Charge transfer with six strictly correlated electrons on 11 sites of a triangular lattice

A finite lattice model has six electrons, at most one per site. Along two unit vectors at 60°, the sites are A (3,0), B (1,1), C (2,1), D (3,1), E (4,1), F (0,2), G (1,2), H (2,2), J (3,2), K (1,3), L (2,3):

      A
   B C D E
  F G H J
     K L

The gate-screened pair energy 120(1/r − 1/√(r² + 4)) is rounded to w = 66, 24, 18, 9, 7, 4 at squared distances r² = 1, 3, 4, 7, 9, 13. For 0 ≤ x ≤ 0.9 the mean occupations are ρ = A 0.5, B 0.4, C 0.8, D 0.7, E 0.1 + x, F 0.1 + x, G 0.9 − x, H 1 − x, J 0.5, K 0.5, L 0.5. A plan is a mixture of configurations (lists of occupied sites) with these means, and V(x) is the least mean repulsion of any plan.

The pair energies are
   B  C  D  E  F  G  H  J  K  L
A 24 66 66 24  9 18 24 18  9  9
B    66 18  7 66 66 24  9 18  9
C       66 18 24 66 66 24 24 18
D          66  9 24 66 66 18 24
E              4  9 24 66  9 18
F                66 18  7 24  9
G                   66 18 66 24
H                      66 66 66
J                         24 66
K                            66

Lower bounds. For a potential u on the sites, let c be the least of repulsion minus summed u over the 462 configurations. Averaging over a plan gives V(x) ≥ c + Σ u_i ρ_i(x), a line of slope u_E + u_F − u_G − u_H. Each u below is optimal at the stated x, and a configuration that attains c is in brackets.
1. At x = 0, u = (27, 57, 168, 132, 9, 0, 162, 210, 81, 105, 72) has c = 528 − 660 = −132 (ABDGHL) and Σuρ = 748.8 − 363x, so V ≥ 616.8 − 363x.
2. At x = 0.9, u = (35, 27, 95, 134, 31, 0, 44, 101, 66, 2, 14) has c = 449 − 328 = 121 (ABDEFH) and Σuρ = 382.8 − 114x, so V ≥ 503.8 − 114x.
3. Lines 1 and 2 cross at x ≈ 0.45, where u = (52, 53, 160, 151, 41, 0, 115, 166, 107, 62, 56) has c = 462 − 540 = −78 (ABDGJK) and Σuρ = 667 − 240x, so V ≥ 589 − 240x.
4. Lines 1 and 3 cross at x ≈ 0.23, where u = (46, 53, 157, 145, 29, 0, 122, 170, 95, 62, 53) has c = 528 − 589 = −61 (ABDGHL) and Σuρ = 659 − 263x, so V ≥ 598 − 263x.
5. Lines 2 and 3 cross at x ≈ 0.68, where u = (38, 50, 127, 137, 36, 0, 88, 139, 89, 38, 35) has c = 406 − 384 = 22 (ABDEGL) and Σuρ = 539.3 − 191x, so V ≥ 561.3 − 191x.
6. Lines 1 and 4 cross at x ≈ 0.19, where u = (27, 53, 164, 132, 9, 0, 158, 206, 81, 101, 68) has c = 528 − 644 = −116 (ABDGHL) and Σuρ = 732.4 − 355x, so V ≥ 616.4 − 355x.
7. Lines 3 and 4 cross at x ≈ 0.39, where u = (56, 53, 164, 155, 32, 0, 119, 170, 98, 66, 60) has c = 528 − 613 = −85 (ABDGHL) and Σuρ = 681.2 − 257x, so V ≥ 596.2 − 257x.
8. Lines 3 and 5 cross at x ≈ 0.57, where u = (41, 50, 143, 140, 36, 0, 101, 152, 99, 47, 41) has c = 462 − 478 = −16 (ABDGJK) and Σuρ = 592.9 − 217x, so V ≥ 576.9 − 217x.
9. Lines 2 and 5 cross at x ≈ 0.75, where u = (29, 39, 107, 128, 25, 0, 62, 113, 78, 14, 26) has c = 406 − 309 = 97 (ABDEGL) and Σuρ = 435.6 − 150x, so V ≥ 532.6 − 150x.
10. Lines 3 and 7 cross at x ≈ 0.42, where u = (56, 53, 164, 155, 41, 0, 119, 170, 107, 66, 60) has c = 462 − 556 = −94 (ABDGJK) and Σuρ = 686.6 − 248x, so V ≥ 592.6 − 248x.
11. Lines 3 and 8 cross at x ≈ 0.53, where u = (45, 54, 153, 144, 34, 0, 107, 158, 99, 51, 45) has c = 462 − 500 = −38 (ABDGJK) and Σuρ = 622.5 − 231x, so V ≥ 584.5 − 231x.
12. Lines 8 and 11 cross at x ≈ 0.54, where u = (45, 54, 151, 144, 36, 0, 105, 156, 99, 51, 45) has c = 462 − 498 = −36 (ABDGJK) and Σuρ = 617.3 − 225x, so V ≥ 581.3 − 225x.

Upper bounds. At both ends, and wherever the highest line changes, a plan attains it:
x = 0: 0.3 ACGHJK + 0.2 ABDGHL + 0.1 BCDGHL + 0.1 BCDHJK + 0.1 CDEGHL + 0.1 CDFGHL + 0.1 CDGHJK costs 0.3·621 + 0.2·528 + 0.1·669 + 0.1·621 + 0.1·621 + 0.1·612 + 0.1·726 = 616.8.
Lines 1 and 6, x = 0.4/8 = 0.05: 0.3 ACGHJK + 0.2 ABDGHL + 0.15 BCDHJK + 0.15 CDEGHL + 0.15 CDFGHL + 0.05 BCDGJK costs 0.3·621 + 0.2·528 + 0.15·621 + 0.15·621 + 0.15·612 + 0.05·573 = 598.65.
Lines 6 and 4, x = 18.4/92 = 0.2: 0.3 ACEGHL + 0.3 CDFHJK + 0.2 ABDGHL + 0.2 BCDGJK costs 0.3·516 + 0.3·568 + 0.2·528 + 0.2·573 = 545.4.
Lines 4 and 7, x = 1.8/6 = 0.3: 0.2 ACEGHL + 0.2 BCDHJK + 0.1 ABDGHL + 0.1 ABDGJK + 0.1 ACFHJK + 0.1 CDEFGL + 0.1 CDEFHK + 0.1 CDFGJL costs 0.2·516 + 0.2·621 + 0.1·528 + 0.1·462 + 0.1·469 + 0.1·445 + 0.1·502 + 0.1·511 = 519.1.
Lines 7 and 10, x = 3.6/9 = 0.4: 0.2 ABDGJK + 0.2 ACEFHL + 0.2 BCDHJK + 0.1 ACEGHL + 0.1 CDEFGL + 0.1 CDEFHK + 0.1 CDFGJL costs 0.2·462 + 0.2·397 + 0.2·621 + 0.1·516 + 0.1·445 + 0.1·502 + 0.1·511 = 493.4.
Lines 10 and 3, x = 3.6/8 = 0.45: 0.25 ACEFHL + 0.2 ABDGJK + 0.2 BCDHJK + 0.15 CDEFGL + 0.05 ACEGJK + 0.05 CDEFHK + 0.05 CDEFHL + 0.05 CDFGJL costs 0.25·397 + 0.2·462 + 0.2·621 + 0.15·445 + 0.05·459 + 0.05·502 + 0.05·496 + 0.05·511 = 481.
Lines 3 and 11, x = 4.5/9 = 0.5: 0.2 ABDGJK + 0.2 ACEFHL + 0.2 CDEFGL + 0.1 ACDFJK + 0.1 BCDHJK + 0.1 BCEHJK + 0.1 CDEFHL costs 0.2·462 + 0.2·397 + 0.2·445 + 0.1·454 + 0.1·621 + 0.1·511 + 0.1·496 = 469.
Lines 11 and 12, x = 3.2/6 = 8/15: 0.2 ABDGJK + 1/6 ACEFHL + 1/6 CDEFHL + 2/15 ACDFJK + 2/15 BCEHJK + 2/15 CDEFGL + 1/30 BCDEGL + 1/30 BCDFJK costs 0.2·462 + (1/6)·397 + (1/6)·496 + (2/15)·454 + (2/15)·511 + (2/15)·445 + (1/30)·499 + (1/30)·463 = 461.3.
Lines 12 and 8, x = 4.4/8 = 0.55: 0.2 ABDGJK + 0.2 ACEFHL + 0.15 CDEFGL + 0.15 CDEFHL + 0.1 ACDFJK + 0.1 BCEHJK + 0.05 BCDEJK + 0.05 BCDFJK costs 0.2·462 + 0.2·397 + 0.15·445 + 0.15·496 + 0.1·454 + 0.1·511 + 0.05·499 + 0.05·463 = 457.55.
Lines 8 and 5, x = 15.6/26 = 0.6: 0.3 ACEFHL + 0.2 ABDGJK + 0.1 BCDEJK + 0.1 BCDFJK + 0.1 CDEFGL + 0.1 CDEFHL + 0.1 CDEFJK costs 0.3·397 + 0.2·462 + 0.1·499 + 0.1·463 + 0.1·445 + 0.1·496 + 0.1·449 = 446.7.
Lines 5 and 9, x = 28.7/41 = 0.7: 0.3 ACEFHL + 0.3 CDEFJK + 0.2 ABDEGL + 0.2 BCDFJK costs 0.3·397 + 0.3·449 + 0.2·406 + 0.2·463 = 427.6.
Lines 9 and 2, x = 28.8/36 = 0.8: 0.3 CDEFJK + 0.2 ACEFHL + 0.2 BCDEFL + 0.1 ABDEGL + 0.1 ABDFJK + 0.1 ACEFJK costs 0.3·449 + 0.2·397 + 0.2·422 + 0.1·406 + 0.1·385 + 0.1·350 = 412.6.
x = 0.9: 0.3 CDEFJK + 0.2 ABDEFL + 0.2 ACEFJK + 0.2 BCDEFL + 0.1 ACEFHL costs 0.3·449 + 0.2·362 + 0.2·350 + 0.2·422 + 0.1·397 = 401.2.
Mixing neighbouring plans attains it in between, so V is exact throughout. Its greatest sag below its end-to-end chord is 28.02, and relative to that the largest gap was 99.9974% with 2 lines, 19% with 3 or 4, 6.8% with 5 to 8, 0.84% with 9 or 10 and 0.20% with 11.

At a kink two potentials are optimal, so their difference stops a combination of counts n from fluctuating:
x | slope | in every optimal plan
0.05 | −363 → −355 | n(ADEFJ) = 2
0.2 | −355 → −263 | 56n(E) + 55n(A) + 50n(J) + 49n(D) + 36n(BF) + 29n(C) + 21n(L) − 3n(K) = 161, and also n(DE) = 1
0.3 | −263 → −257 | 10n(AD) + 7n(CL) + 4n(K) + 3n(EJ) − 3n(G) = 24
0.4 | −257 → −248 | n(EJ) = 1
0.45 | −248 → −240 | n(BEFJ) = 2
0.5 | −240 → −231 | 8n(B) + 7n(F) − n(GHJ) − 4n(KL) = 2, and also n(BF) = 1
8/15 | −231 → −225 | n(E) − n(CGH) = −1
0.55 | −225 → −217 | n(EFJ) − n(C) = 1
0.6 | −217 → −191 | 16n(C) + 13n(GH) + 10n(J) + 9n(K) + 6n(L) + 3n(AD) = 38, and also n(CGHJ) = 2
0.7 | −191 → −150 | 11n(F) + 2n(ADL) − 9n(C) − 13n(K) − 15n(GH) = −9, and also n(ADF) = 2
0.8 | −150 → −114 | 3n(ADE) + 2n(F) − n(G) = 8, and also n(ADEF) = 3
For any bias b between −355 and −263, V(x) − bx is least at x = 0.2.